Which solvable potential comes closest to the Deutsch potential?

In the continuum in three dimensions, H = −½∇² + V(r) in atomic units, with V(r) = −(1 − e^(−0.1r))/r. With n radial nodes, bound the levels (n = 0, ℓ = 3), (n = 1, ℓ = 2), (n = 0, ℓ = 6) and (n = 2, ℓ = 3) by pointwise comparison with solvable potentials. Errors, in brackets, are relative to the binding energy.

Bounds are rounded outwards (lower ones down, upper ones up). Errors and the gap come from the printed numbers.

Let U be V plus the centrifugal term. If U − W ≥ c everywhere, min–max puts each level above c plus W's level, and U − W ≤ c puts it below. Each c is proved in interval arithmetic, for rounded parameters. Only some of the forms tried are listed. On each side the last is the best, leaving aside any that barely improves on a simpler one. Errors are measured from the middle of the node count's interval.

For n = 0, ℓ = 3, U = −(1 − e^(−0.1r))/r + 6/r², and a validated node count gives −0.0228425 < E < −0.0228424.
- The Coulomb form, W = ½[s(s − 1)/r² − b/r], has the level ½[−b²/(2n + 2s)²]. With s = 4 and b = 1.36: W = 6/r² − 0.68/r and U − W ≥ −0.00956, tightest at r ≈ 24. Adding ½[−(1.36/8)²] ≈ −0.01445 gives E ≥ −0.0241 (5.5%).
- The Pöschl–Teller form, W = ½[α²s(s − 1)/sinh²(αr) − α²b(b + 1) sech²(αr)], has the level ½[−α²(b − s − 2n)²] if b > s + 2n. With α = 0.038, s = 3.49 and b = 6.58: W = 0.0062742522/sinh²(0.038r) − 0.0360107608 sech²(0.038r) and U − W ≥ −0.016074, tightest at r ≈ 17 and 32. Adding ½[−(0.038·3.09)²] ≈ −0.006894 gives E ≥ −0.02297 (0.56%).
- From below, the search found no gain from moving s away from 4 in the Coulomb form.
- Pöschl–Teller, with α = 0.027, s = 4 and b = 11.7: W = 0.004374/sinh²(0.027r) − 0.054161055 sech²(0.027r) and U − W ≤ 0.00004, tightest at r ≈ 25 and ∞. Adding ½[−(0.027·7.7)²] ≈ −0.02161 gives E ≤ −0.0215 (5.9%).
- Kratzer, with s = 5.47 and b = 2.43: W = 12.22545/r² − 1.215/r and U − W ≤ 0.001954, tightest at r ≈ 20 and 45. Adding ½[−(2.43/10.94)²] ≈ −0.024669 gives E ≤ −0.02271 (0.58%).
- The trigonometric Rosen–Morse form, W = ½[s(s − 1)α²/sin²(αr) − bα cot(αr)], has the level ½[−b²/(2n + 2s)² + α²(n + s)²] inside a wall at π/α. With α = 0.016, s = 5.13 and b = 2.04: W = 0.0027119232/sin²(0.016r) − 0.01632 cot(0.016r) and U − W ≤ −0.0063751, tightest at r ≈ 17 and 31. Adding ½[0.08208² − (2.04/10.26)²] ≈ −0.0163982 gives E ≤ −0.022773 (0.30%).
The gap is 0.86%. This is how far the two best curves lie from U:
r | 13 | 19 | 26 | 35 | 45
probability inside r | 2% | 16% | 51% | 86% | 98%
Pöschl–Teller, below | 0.000378 | 0.000040 | 0.000058 | 0.000035 | 0.000602
trigonometric Rosen–Morse, above | 0.000349 | 0.000009 | 0.000020 | 0.000016 | 0.000267

For n = 1, ℓ = 2, U = −(1 − e^(−0.1r))/r + 3/r², and a validated node count gives −0.020423 < E < −0.020422.
- Coulomb, with s = 3 and b = 1.36: W = 3/r² − 0.68/r and U − W ≥ −0.00956, tightest at r ≈ 24. Adding ½[−(1.36/8)²] ≈ −0.01445 gives E ≥ −0.0241 (18%).
- Pöschl–Teller, with α = 0.038, s = 2.55 and b = 7.13: W = 0.002853705/sinh²(0.038r) − 0.0418521018 sech²(0.038r) and U − W ≥ −0.015998, tightest at r ≈ 12 and 38. Adding ½[−(0.038·2.58)²] ≈ −0.004806 gives E ≥ −0.02081 (1.9%).
- Pöschl–Teller, with α = 0.023, s = 3 and b = 13.1: W = 0.001587/sinh²(0.023r) − 0.048855795 sech²(0.023r) and U − W ≤ 0.00021, tightest at r ≈ 31 and ∞. Adding ½[−(0.023·8.1)²] ≈ −0.01735 gives E ≤ −0.0171 (16%).
- Kratzer, with s = 4.68 and b = 2.34: W = 8.6112/r² − 1.17/r and U − W ≤ 0.001333, tightest at r ≈ 17 and 60. Adding ½[−(2.34/11.36)²] ≈ −0.021215 gives E ≤ −0.01988 (2.7%).
- Trigonometric Rosen–Morse, with α = 0.018, s = 4.15 and b = 1.82: W = 0.002117745/sin²(0.018r) − 0.01638 cot(0.018r) and U − W ≤ −0.008852, tightest at r ≈ 12 and 39. Adding ½[0.0927² − (1.82/10.3)²] ≈ −0.011315 gives E ≤ −0.02016 (1.3%).

For n = 0, ℓ = 6, U = −(1 − e^(−0.1r))/r + 21/r², and a validated node count gives −0.0099461 < E < −0.0099460.
- Coulomb, with s = 7 and b = 1.93: W = 21/r² − 0.965/r and U − W ≥ −0.000568, tightest at r ≈ 52. Adding ½[−(1.93/14)²] ≈ −0.0095023 gives E ≥ −0.01008 (1.3%).
- Pöschl–Teller, with α = 0.02, s = 5.31 and b = 8.84: W = 0.00457722/sinh²(0.02r) − 0.01739712 sech²(0.02r) and U − W ≥ −0.0074995, tightest at r ≈ 38 and 64. Adding ½[−(0.02·3.53)²] ≈ −0.0024922 gives E ≥ −0.009992 (0.46%).
- The oscillator form, W = ½[s(s − 1)/r² + b²r²], has the level ½[b(4n + 2s + 1)]. With s = 7 and b = 0.00222: W = 21/r² + 0.0000024642r² and U − W ≤ −0.025477, tightest at r ≈ 59. Adding ½[0.00222·15] ≈ 0.016650 gives E ≤ −0.00882 (11%).
- Pöschl–Teller, with α = 0.015, s = 7 and b = 16.1: W = 0.004725/sinh²(0.015r) − 0.030972375 sech²(0.015r) and U − W ≤ 0.000054, tightest at r ≈ 52 and ∞. Adding ½[−(0.015·9.1)²] ≈ −0.009316 gives E ≤ −0.00926 (6.9%).
- Kratzer, with s = 7.85 and b = 2.38: W = 26.88625/r² − 1.19/r and U − W ≤ 0.0015837, tightest at r ≈ 53. Adding ½[−(2.38/15.7)²] ≈ −0.0114901 gives E ≤ −0.009906 (0.40%).

For n = 2, ℓ = 3, U = −(1 − e^(−0.1r))/r + 6/r², and a validated node count gives −0.0114692 < E < −0.0114691.
- Coulomb, with s = 4 and b = 1.81: W = 6/r² − 0.905/r and U − W ≥ −0.00192, tightest at r ≈ 40. Adding ½[−(1.81/12)²] ≈ −0.01138 gives E ≥ −0.0133 (16%).
- Pöschl–Teller, with α = 0.026, s = 3.11 and b = 9.52: W = 0.0022179898/sinh²(0.026r) − 0.0338508352 sech²(0.026r) and U − W ≥ −0.009955, tightest at r ≈ 17 and 65. Adding ½[−(0.026·2.41)²] ≈ −0.001963 gives E ≥ −0.01192 (3.9%).
- Oscillator, with s = 4 and b = 0.00163: W = 6/r² + 0.00000132845r² and U − W ≤ −0.02076, tightest at r ≈ 72. Adding ½[0.00163·17] ≈ 0.01386 gives E ≤ −0.0069 (40%).
- Pöschl–Teller, with α = 0.014, s = 4 and b = 17.2: W = 0.001176/sinh²(0.014r) − 0.03067792 sech²(0.014r) and U − W ≤ 0.00009, tightest at r ≈ 55 and ∞. Adding ½[−(0.014·9.2)²] ≈ −0.00829 gives E ≤ −0.0082 (29%).
- Kratzer, with s = 5.32 and b = 2.32: W = 11.4912/r² − 1.16/r and U − W ≤ 0.0011854, tightest at r ≈ 63. Adding ½[−(2.32/14.64)²] ≈ −0.01255636 gives E ≤ −0.011370 (0.86%).

By these comparisons, the step from (n = 0, ℓ = 3) up to (n = 1, ℓ = 2) is between 0.00196 and 0.00281, which proves their order.